Moment hierarchy for the spin-1/2 XY model on the triangle-decorated triangular lattice, J = (1, 1)

Spins 1/2 with Pauli matrices X, Y, Z sit on the infinite triangular lattice with an extra site joined to both ends of every bond. Its 2D cell has four sites (A, B1 to B3), and A(1,0) is A shifted by (1,0) cells. Each cell's nine bonds form two symmetry classes:
class 1, J₁ = 1: A–A(1,0), A–A(0,1), A–A(1,−1) (original bonds, making a connected net)
class 2, J₂ = 1: A–B1, A–B1(1,−1), A–B2, A–B2(0,1), A–B3, A–B3(−1,0) (making a connected net)
H = Σ J (XᵢXⱼ + YᵢYⱼ) counts each bond once. Bound the ground-state energy per site, e.

Bounds and proved ranges are rounded outwards (lower ends down, upper ends up), and a tiny safety margin can shift even round values. Gaps and percentages come from the printed numbers.

Let t₁, t₂ be the means of ⟨XX + YY⟩ over each class. Then e = 0.75 t₁ + 1.5 t₂. Averaged over spin rotations about z, a bond has ⟨XX⟩ = ⟨YY⟩ = t/2. Squares give a first bound. Products are symmetrized, so that anticommuting strings cancel, and a string outside H is bounded by ±1.
Call A site 0 and A(1,0), A(−1,0), A(0,1), A(0,−1), A(1,−1), A(−1,1), B1, B2, B3, B2(0,1), B3(−1,0), B1(1,−1) sites 1 to 12, with T₁ = X₀X₁+X₀X₂+X₀X₃+X₀X₄+X₀X₅+X₀X₆+Y₀Y₁+Y₀Y₂+Y₀Y₃+Y₀Y₄+Y₀Y₅+Y₀Y₆ and T₂ = X₀X₇+X₀X₈+X₀X₉+X₀X₁₀+X₀X₁₁+X₀X₁₂+Y₀Y₇+Y₀Y₈+Y₀Y₉+Y₀Y₁₀+Y₀Y₁₁+Y₀Y₁₂. For V = 6.8 + T₁,
  0 ≤ V² = 46.24 + 13.6 T₁ + T₁².
On average T₁ = 6t₁ and T₁² ≤ 60 + 12t₁, so 93.6 t₁ ≥ −106.24.
Call B1 site 0 and A, A(−1,1) sites 1 to 2, with T₁ = X₀X₁+X₀X₂+Y₀Y₁+Y₀Y₂. For V = 2.4 + T₁,
  0 ≤ V² = 5.76 + 4.8 T₁ + T₁².
On average T₁ = 2t₂ and T₁² ≤ 8 + 2t₁, so 2t₁ + 9.6 t₂ ≥ −13.76.
Multiplying by 0.004674 and 0.15625 and adding gives e ≥ −2.64657 + R, with the remainder R = 0.00002 t₁ (rounded away from zero). Since t₁ ≥ −2, R ≥ −0.00004. So e ≥ −2.6467.

Any state bounds e from above. These repeat a unit along the given cell vectors, perhaps with commuting or disjoint gates on top, so that interval arithmetic can evaluate them on the infinite lattice.
optimized unit | repeated by | e ≤
twelve unentangled spins | (1,1) (1,−2) | −1.125 + 10⁻⁶
twelve spins with 27 commuting gates exp(−iθSᶻSᶻ), one a bond, in local axes | (1,1) (1,−2) | −1.1679
one 12-site cluster | (1,1) (1,−2) | −1.1550
one 12-site cluster joined by two 4-site gates | (1,1) (1,−2) | −1.1657

The matrix ⟨P†Q⟩ over any list of operators is positive semidefinite in every state. A ground state averaged over symmetries keeps its energy, so entries can be equated under translations and 12 point operations, and many vanish or coincide by spin symmetries and time reversal. Optimizing over the remaining entries, or moments, is a semidefinite program, whose dual certificate is verified in interval arithmetic. Lists are centred on A and B1, with 1 included, and reach is the sum of an operator's sites' distances from the centre, in bonds. For example, with A, A(1,0), B1, A(−1,0) as sites 0 to 3, the matrix's real part includes
P \ Q | X₀ | X₁ | X₂ | iZ₀Y₂ | iZ₀Y₃
X₀ | 1 | (1/2)t₁ | (1/2)t₂ | (1/2)t₂ | (1/2)t₁
X₁ | (1/2)t₁ | 1 | ⟨X₁X₂⟩ | 0 | 0
X₂ | (1/2)t₂ | ⟨X₁X₂⟩ | 1 | −⟨Z₀Z₂⟩ | 0
iZ₀Y₂ | (1/2)t₂ | 0 | −⟨Z₀Z₂⟩ | 1 | ⟨Y₂Y₃⟩
iZ₀Y₃ | (1/2)t₁ | 0 | 0 | ⟨Y₂Y₃⟩ | 1

rung | operators added (how many at each centre) | moments | e ≥ | relative gap to −1.1679 | uncertified t₁, t₂ | seconds
1 | X, Y, Z to reach 1 (39+9); H's own bond strings to reach 1 (24+4) | 20 | −1.7694 | 52% | −0.60, −0.88 | <0.1
2 | X, Y, Z to reach 3 (327+195); H's own bond strings to reach 4 (204+82) | 456 | −1.5001 | 28% | −0.63, −0.68 | 1
3 | other Pauli strings on bonds to reach 3 (504+161) | 1225 | −1.3720 | 17% | −0.20, −0.82 | 4
4 | X, Y, Z to reach 4 (579+399); H's own bond strings to reach 5 (372+202); other Pauli strings on bonds to reach 4 (714+287) | 2100 | −1.3718 | 17% | −0.19, −0.82 | 26

Starting from rung 3's −1.3720, each group of operators is either dropped or extended by one shell, and the extensions' gains were used to choose rung 4:
operators | e ≥ if dropped | next reach (how many) | moments | e ≥ if extended
X, Y, Z | −1.4398 | 4 (579+399) | 1367 | −1.3718
H's own bond strings | −1.4272 | 5 (372+202) | 1583 | −1.3720
other Pauli strings on bonds | −1.5001 | 4 (714+287) | 1591 | −1.3719
Dropping other Pauli strings on bonds costs most, 0.1281 or 63% of that rung's gap.

Rung 4 raises the −2.6467 worked out above to −1.3718, with a separate certificate that isn't printed. So −1.3718 ≤ e ≤ −1.1679, which is 0.0429 to 0.2468 below the unentangled state's −1.125. Minimizing and maximizing a mean under rung 3 and e ≤ −1.1679 bounds it too.
symmetry-averaged mean | rung 4, uncertified | best trial state | proved range
t₁ | −0.194 | −0.500 | −0.603 to 0.678
t₂ | −0.818 | −0.529 | −1.118 to −0.477
XX on A–B1(1,0) (2 steps) | 0.130 | not run | −0.482 to 0.803
XX on A–B1(−1,0) (2 steps) | −0.031 | not run | −0.493 to 0.497
XX on A–B1(2,0) (3 steps) | −0.123 | not run | −0.520 to 0.472
XX on A–B2(−1,−1) (3 steps) | −0.098 | not run | −0.600 to 0.506
XX on A–B1(2,1) (4 steps) | −0.005 | not run | not run

At other values of J₂, rung 3 and a state with commuting gates, its repeating unit and angles chosen afresh for each row, give these bounds, beside the rung's uncertified means:
J₂ | e ≥ | e ≤ | relative gap | t₁ | t₂ | XX on A–B1(1,0)
0.25 | −0.6516 | −0.5827 | 12% | −0.58 | −0.57 | 0.57
0.5 | −0.8701 | −0.7747 | 12% | −0.56 | −0.60 | 0.55
0.75 | −1.1019 | −0.9703 | 14% | −0.49 | −0.65 | 0.49
1.25 | −1.7088 | −1.3667 | 25% | 0.12 | −0.96 | −0.14
1.5 | −2.0825 | −1.9174 | 8.6% | 0.30 | −1.03 | −0.24
2 | −2.8752 | −2.6951 | 6.7% | 0.48 | −1.08 | −0.32